Ground state of a quantum graph with four independent loops and three Dirichlet ends

The wires are AB, AF, BC, BE, CD, CF, DG, DH, EF, EG, GH, AO, BO, HO of length 1. On each, the Hamiltonian is −d²/dx². At an end marked O, ψ = 0. At the vertices A to H, ψ is continuous and its outgoing slopes add up to zero. Bound the lowest level λ₁.

Bounds are rounded outwards (lower ones down, upper ones up), and the tabulated energies are rounded up. Gaps come from the printed bounds.

The total length is 14, and every point has two routes to O that share no wire, so rearrangement onto an interval gives λ₁ ≥ π²/196 ≥ 0.0503.

The torsion function w solves −w″ = 1. Its vertex values, named after the vertices, obey Σ(own − neighbour's)/ℓ = Σℓ/2, summed over a vertex's wires, of lengths ℓ:

6A − 2B − 2F = 3
−A + 4B − C − E = 2
−2B + 6C − 2D − 2F = 3
−2C + 6D − 2G − 2H = 3
−2B + 6E − 2F − 2G = 3
−2A − 2C − 2E + 6F = 3
−2D − 2E + 6G − 2H = 3
−2D − 2G + 6H = 3

So (A, B, C, D, E, F, G, H) = (236, 268, 356, 360, 356, 347, 360, 271)/62.

wire | ℓ | w, with x from the first end | maximum | ∫w | ∫w²
AB | 1 | 118/31 + 63x/62 − x²/2 | 134/31 at B | 4.148 | 17.23
AF | 1 | 118/31 + 71x/31 − x²/2 | 5.597 at F | 4.785 | 23.16
BC | 1 | 134/31 + 119x/62 − x²/2 | 178/31 at C | 5.116 | 26.34
BE | 1 | 134/31 + 119x/62 − x²/2 | 178/31 at E | 5.116 | 26.34
CD | 1 | 178/31 + 35x/62 − x²/2 | 5.901 at x = 35/62 | 5.858 | 34.31
CF | 1 | 178/31 + 11x/31 − x²/2 | 5.805 at x = 11/31 | 5.753 | 33.10
DG | 1 | 180/31 + x/2 − x²/2 | 5.9315 at x = 1/2 | 5.890 | 34.69
DH | 1 | 180/31 − 29x/31 − x²/2 | 180/31 at D | 5.172 | 26.92
EF | 1 | 178/31 + 11x/31 − x²/2 | 5.805 at x = 11/31 | 5.753 | 33.10
EG | 1 | 178/31 + 35x/62 − x²/2 | 5.901 at x = 35/62 | 5.858 | 34.31
GH | 1 | 180/31 − 29x/31 − x²/2 | 180/31 at G | 5.172 | 26.92
AO | 1 | 118/31 − 205x/62 − x²/2 | 118/31 at A | 1.987 | 5.16
BO | 1 | 134/31 − 237x/62 − x²/2 | 134/31 at B | 2.245 | 6.60
HO | 1 | 271/62 − 120x/31 − x²/2 | 4.371 at H | 2.269 | 6.74

For a positive function, the least value of −w″/w is a lower bound (Barta), so λ₁ ≥ 1/max w ≥ 0.1685. As a trial state, w gives λ₁ ≤ ∫w/∫w² ≈ 65.12/334.9, at most 0.1945.

Grounding one more vertex (ψ = 0 there) gives a lowest level of at most λ₂. The new torsion function peaks at 4.394 for A, 7/2 for B, 2.840 for C, 3.073 for D, 2.840 for E, 3.245 for F, 3.073 for G and 3.918 for H. With C grounded it has A = 171/103, B = 161/103, D = 885/412, E = 267/103, F = 395/206, G = 288/103, H = 885/412 and peaks on EG, so Barta gives λ₂ ≥ 0.352.

With more digits, the energy of w is 65.118/334.92 ≈ 0.19443, and its variance is 14/334.92 − 0.19443² ≈ 0.00400. Temple's bound is 0.19443 − 0.00400/(0.352 − 0.19443), so λ₁ ≥ 0.1690, above Barta's 0.1685. Each further step solves −v″ = w and replaces w by v. The table gives its energy and variance, and Temple's bound both with λ₂ ≥ 0.352 and with λ₂ ≥ 0.885, which an exact count of levels proves.

step | upper | variance | lower, with 0.352 | with 0.885 | smaller gap/upper | time so far
1 | 0.19444 | 0.00400 | 0.1690 | 0.1886 | 3.0% | <1 ms
2 | 0.1935924 | 1.25×10⁻⁵ | 0.193513 | 0.193574 | 0.0095% | 2 ms
3 | 0.19358307 | 2.51×10⁻⁷ | 0.19358148 | 0.19358270 | 0.00019% | 4 ms